Ising model on the sodalite net: how to share the energy among clusters

The infinite sodalite net has sites (2,1,0), (1,2,0), (2,0,1), (0,2,1), (1,0,2), (0,1,2), repeated with periods (2,2,2), (2,−2,2) and (−2,2,2), with metric R² = x² + y² + z². Each site has a spin σ = ±1, and H = Σ J σᵢσⱼ, counting each pair once, with couplings labelled by symmetry class.

class | R² | example | pairs per site
1 | 2 | (2,1,0) to (1,2,0) | 2
2 | 4 | (2,−1,0) to (2,1,0) | 1
3 | 6 | (1,2,0) to (2,0,1) | 4

Bound the ground-state energy per site, E₀, for (J₁, J₂, J₃) = (4, −1, 1), (4, 1, 1) and (−6, 3, 2).

With spatial averages C = ⟨σᵢσⱼ⟩, the energy per site is E = 2J₁C₁ + J₂C₂ + 4J₃C₃. If a cluster's energy ε averages to E over its symmetry images, then E₀ ≥ min ε. Equal shares divide each coefficient by the number of such terms in the cluster. Optimized shares, from a linear program, move weight between terms that are congruent under the lattice's symmetries. Consistent marginals also allow differences of congruent products that are not in H, which average to zero too. Every bound is checked exactly on all states. The clusters need not be nested, and a site's letter also stands for its value.

sites | cluster | terms in C₁, C₂, C₃ | states up to symmetry
5 | a (2,0,−1), b (2,1,0), c (1,2,0), d (3,2,0), e (2,0,1) | 4, 2, 4 | 12
7 | a (2,0,−1), b (2,−1,0), c (2,1,0), d (1,2,0), e (3,2,0), f (2,3,0), g (2,0,1) | 8, 4, 4 | 42
8 | a (2,0,−1), b (2,−1,0), c (2,1,0), d (1,2,0), e (3,2,0), f (2,0,1), g (1,0,2), k (3,0,2) | 8, 4, 8 | 88
12 | a (1,0,−2), b (3,0,−2), c (2,0,−1), d (1,−2,0), e (3,−2,0), f (2,−1,0), g (2,1,0), k (1,2,0), l (3,2,0), m (2,0,1), o (1,0,2), p (3,0,2) | 12, 6, 16 | 378
13 | a (1,−2,0), b (3,−2,0), c (2,−1,0), d (2,1,0), e (1,2,0), f (3,2,0), g (2,0,1), k (0,−1,2), l (4,−1,2), m (1,0,2), o (3,0,2), p (0,1,2), r (4,1,2) | 12, 6, 16 | 1140

The 5-site cluster can be checked by hand. The table below lists its states up to symmetry and a flip of all spins, with their sums of the terms in C₁, C₂, C₃, and their energies.
For (4, −1, 1), equal shares for (C₁, C₂, C₃) are (2, −1/2, 1), which gives ε₁ ≥ −5.
For (4, 1, 1), equal shares are (2, 1/2, 1), which gives ε₂ ≥ −4.
For (−6, 3, 2), equal shares are (−3, 3/2, 2), which gives ε₃ ≥ −6.

abcde | sums of its terms | 2ε₁ | 2ε₂ | 2ε₃
+++++ | 4, 2, 4 | 22 | 26 | −2
++++− | 2, 0, 0 | 8 | 8 | −12
+++−− | 0, −2, 0 | 2 | −2 | −6
++−−+ | 0, 2, −4 | −10 | −6 | −10
++−−− | −2, 0, 0 | −8 | −8 | 12
+−+++ | −4, 2, 4 | −10 | −6 | 46

For (4, −1, 1), take σ = +1 only where y ≡ 1 mod 2 (6-site cell). Its moments (C₁, C₂, C₃) are (−1/3, 1, −1/3), so E₀ ≤ −5. The table gives a lowest state of each cluster under equal shares, and its lower bounds. Gaps, in brackets, are relative to the ordering energy (a uniformly random configuration’s energy minus this one’s), 5. Consistent marginals gain nothing over optimized shares on these clusters. An entry “same” repeats the bound to its left.

sites | lowest state | equal | optimized
5 | ++−−+ | −5 | same
7 | +−+−−++ | −17/2 (70%) | −5
8 | +−+−−+−− | −13/2 (30%) | −5
12 | ++−++−−++−++ | −23/3 (53%) | −5
13 | ++−−+++−−++−− | −25/3 (67%) | −5

So E₀ = −5. On 7 sites equal shares pick +−+−−++, which, averaged over the cluster's symmetries, gives ⟨ac⟩ = 0 but ⟨ab⟩ = −1, although these are congruent.

For (4, 1, 1), take σ = −1 only at (1,0,−2), (2,0,−1), (0,2,−1), (1,−2,0), (−2,1,0), (3,2,0), (2,3,0), (2,0,1), (0,2,1), (0,−1,2), (3,0,2), (0,1,2), with periods (4,4,0), (4,0,4), (0,4,4) (24-site cell). Its moments are (−1/2, 0, 0), so E₀ ≤ −4. Gaps, in brackets, are relative to the ordering energy, 4. Consistent marginals gain nothing over optimized shares on these clusters.

sites | lowest state | equal | optimized
5 | ++−−− | −4 | same
7 | +−+−−++ | −15/2 (88%) | −4
8 | +−+−−+−− | −11/2 (38%) | −4
12 | ++−++−−++−++ | −17/3 (42%) | −4
13 | ++−−+++−−++−− | −19/3 (58%) | −4

So E₀ = −4.

For (−6, 3, 2), take σ = −1 only where x − y − z ≡ 1, 3 mod 8 (24-site cell). Its moments are (1/2, 0, 0), so E₀ ≤ −6. Gaps, in brackets, are relative to the ordering energy, 6. Consistent marginals gain nothing over optimized shares on these clusters.

sites | lowest state | equal | optimized
5 | ++++− | −6 | same
7 | +++−−−+ | −25/2 (108%) | −6
8 | +++++−−− | −17/2 (42%) | −6
12 | +++−−−−−−+++ | −9 (50%) | −6
13 | +++++++−−−−−− | −9 (50%) | −6

So E₀ = −6.

The linear programs for the two largest clusters took 0.1 s on 12 sites and 0.3 s on 13 sites.